Weighted clusters for the spin-1/2 XY model on the diamond-decorated triangular lattice, J = (−1, −1), Δ = 0

Spins 1/2 sit on the infinite triangular lattice with every bond replaced by a bonded pair of sites, each joined to both its ends. Its 2D cell has seven sites (A, B1 to B6), and B1(1,−1) is B1 shifted by (1,−1) cells. Each cell's 15 bonds form two symmetry classes:
class 1, J₁ = −1: A–B1, A–B1(1,−1), A–B2, A–B2(1,−1), A–B3, A–B3(−1,0), A–B4, A–B4(−1,0), A–B5, A–B5(0,1), A–B6, A–B6(0,1) (making a connected net)
class 2, J₂ = −1: B1–B2, B3–B4, B5–B6 (making dimers)
H = Σ J (SˣᵢSˣⱼ + SʸᵢSʸⱼ + Δ SᶻᵢSᶻⱼ) counts each bond once, with Δ = 0 and ħ = 1. Bound the ground-state energy per site, e.

Bounds are rounded outwards (lower ones down, upper ones up). Gaps and percentages come from the printed numbers.

Let t₁, t₂ be the means of ⟨SˣSˣ + SʸSʸ⟩ over each class and z₁, z₂ those of ⟨SᶻSᶻ⟩ over each class. Then e = −(12/7)t₁ − (3/7)t₂. One bond splits by its total Sᶻ, with levels −0.5, 0.5, 0. Term by term, e ≥ −(15/7) × 0.5 > −1.0715.

Any state bounds e from above. These repeat a unit along the given cell vectors, perhaps with commuting or disjoint gates on top, so that interval arithmetic can evaluate them on the infinite lattice.
optimized unit | repeated by | e ≤
seven unentangled spins | (1,0) (0,1) | −0.5357
seven spins with 15 commuting gates exp(−iθSᶻSᶻ), one a bond, in local axes | (1,0) (0,1) | −0.5702
one 15-site, one 11-site and one 2-site cluster | (2,−2) (1,1) | −0.5625
two 14-site clusters joined by four 4-site gates | (2,−4) (1,0) | −0.5691

For Anderson's cluster bound, spread one cell's total couplings, −12 for t₁, −3 for t₂, 0 for z₁ and 0 for z₂, over the matching terms in a cluster, to make an operator W. Averaged over its symmetry copies, ⟨W⟩ = 7e in the ground state, so e ≥ λ/7 for its lowest eigenvalue λ. The weights can be tuned, and other terms added with weights that cancel over equivalent places, since neither changes that average. These are six of 46 clusters tried with tuned weights, each the best trade-off of bound and simplicity in its size range, except IV, picked as a weaker contrast:
I, a triangle with two of its eleven neighbours: A, B1, B2, B1(1,−1), B2(1,−1)
II, a triangle with four of its eleven neighbours: A, B1, B2, B3, B4, B5, B6
III, a triangle with six of its eleven neighbours: A, B1, B2, B1(1,−1), B2(1,−1), B3(−1,0), B4(−1,0), B5(0,1), B6(0,1)
IV, a class-1 hexagon with three of its 27 neighbours: A, B3, A(1,0), B1(1,0), A(0,1), B6(0,1), B4, B2(1,0), B5(0,1)
V, A with ten of its twelve neighbours and one further site: A, B1, B2, B1(1,−1), B2(1,−1), B3(−1,0), B6(0,1), B4(−1,0), B5(0,1), B3, B6, A(−1,1)
VI, A with its twelve neighbours: A, B1, B2, B3, B4, B5, B6, B3(−1,0), B4(−1,0), B5(0,1), B6(0,1), B1(1,−1), B2(1,−1)

The table has certified lower bounds on e, with the number of free weights in brackets. The gap is from a row's best bound to the best trial state's energy, relative to that energy's magnitude, 0.5702.
cluster | sites | bonds by class | equal weights | tuned weights | added pair terms | added four-site terms | gap | seconds
I | 5 | 4+2 | −0.6593 | none free | none free | none free | 16% | <0.1
II | 7 | 6+3 | −0.6290 | none free | none free | none free | 10% | 0.1
III | 9 | 8+4 | −0.6114 | −0.6114 (8) | −0.6114 (12) | −0.6114 (95) | 7.2% | 0.7
IV | 9 | 12+3 | −0.6313 | none free | none free | none free | 11% | 0.2
V | 12 | 12+4 | −0.6158 | −0.6005 (20) | −0.5935 (60) | not run | 4.1% | 10
VI | 13 | 12+6 | −0.5921 | none free | none free | not run | 3.8% | 0.4
The 7 sites of II beat the 9 of IV by 0.0023.

Number the sites of VI from 1 to 13. Equal weights put −1 for t₁ on 1–2, 1–3, 1–4, 1–5, 1–6, 1–7, 1–8, 1–9, 1–10, 1–11, 1–12, 1–13; −0.5 for t₂ on 2–3, 4–5, 6–7, 8–9, 10–11, 12–13; 0 for z₁ on 1–2, 1–3, 1–4, 1–5, 1–6, 1–7, 1–8, 1–9, 1–10, 1–11, 1–12, 1–13; 0 for z₂ on 2–3, 4–5, 6–7, 8–9, 10–11, 12–13. For total Sᶻ = 1/2, 3/2, 5/2, 7/2, 9/2, W's lowest levels are −4.1442, −4.0006, −3.7188, −3.2950, −2.7038, and no other sector goes below the least of them. Interval Cholesky factorization proves W ≥ −4.1443, so e ≥ −0.5921.

So −0.5921 ≤ e ≤ −0.5702, which is 0.0345 to 0.0564 below the unentangled state's −0.5357. Quantum Monte Carlo on 1008 sites at temperature 1/40 gives an uncertified −0.5748 ± 0.0001, 79% of the way from the lower bound to the upper.
uncertified mean | optimum of cluster VI | best trial state | difference × coefficient in e
t₁ | 0.2623 | 0.2530 | 0.0159
t₂ | 0.3322 | 0.3188 | 0.0057
z₁ | −0.0207 | −0.0185 | 0.0000
z₂ | −0.0823 | −0.0688 | 0.0000
The last column adds up to 0.0216, which differs from cluster VI's gap of 0.0219 owing to rounding.

Retuning cluster V, without added terms, at other values of Δ gives these bounds, beside its uncertified means:
Δ | e ≥ | t₁ | t₂ | z₁ | z₂
−0.6 | −0.6540 | 0.26 | 0.37 | −0.03 | −0.12
−0.4 | −0.6351 | 0.26 | 0.36 | −0.03 | −0.11
−0.2 | −0.6173 | 0.26 | 0.35 | −0.03 | −0.10
0.2 | −0.5850 | 0.27 | 0.32 | −0.02 | −0.07
0.4 | −0.5708 | 0.27 | 0.31 | −0.02 | −0.06
0.8 | −0.5462 | 0.27 | 0.29 | −0.02 | −0.04
Used as a trial state at another Δ, the original ground state has energy e + (−(12/7)z₁ − (3/7)z₂)(Δ), which can't be below that row's bound. Since e ≤ −0.5702, Δ = 0.8 gives (12/7)z₁ + (3/7)z₂ ≤ (−0.5462 + 0.5702)/(−0.8) ≤ −0.030 and Δ = −0.6 gives (12/7)z₁ + (3/7)z₂ ≥ (−0.6540 + 0.5702)/0.6 ≥ −0.140.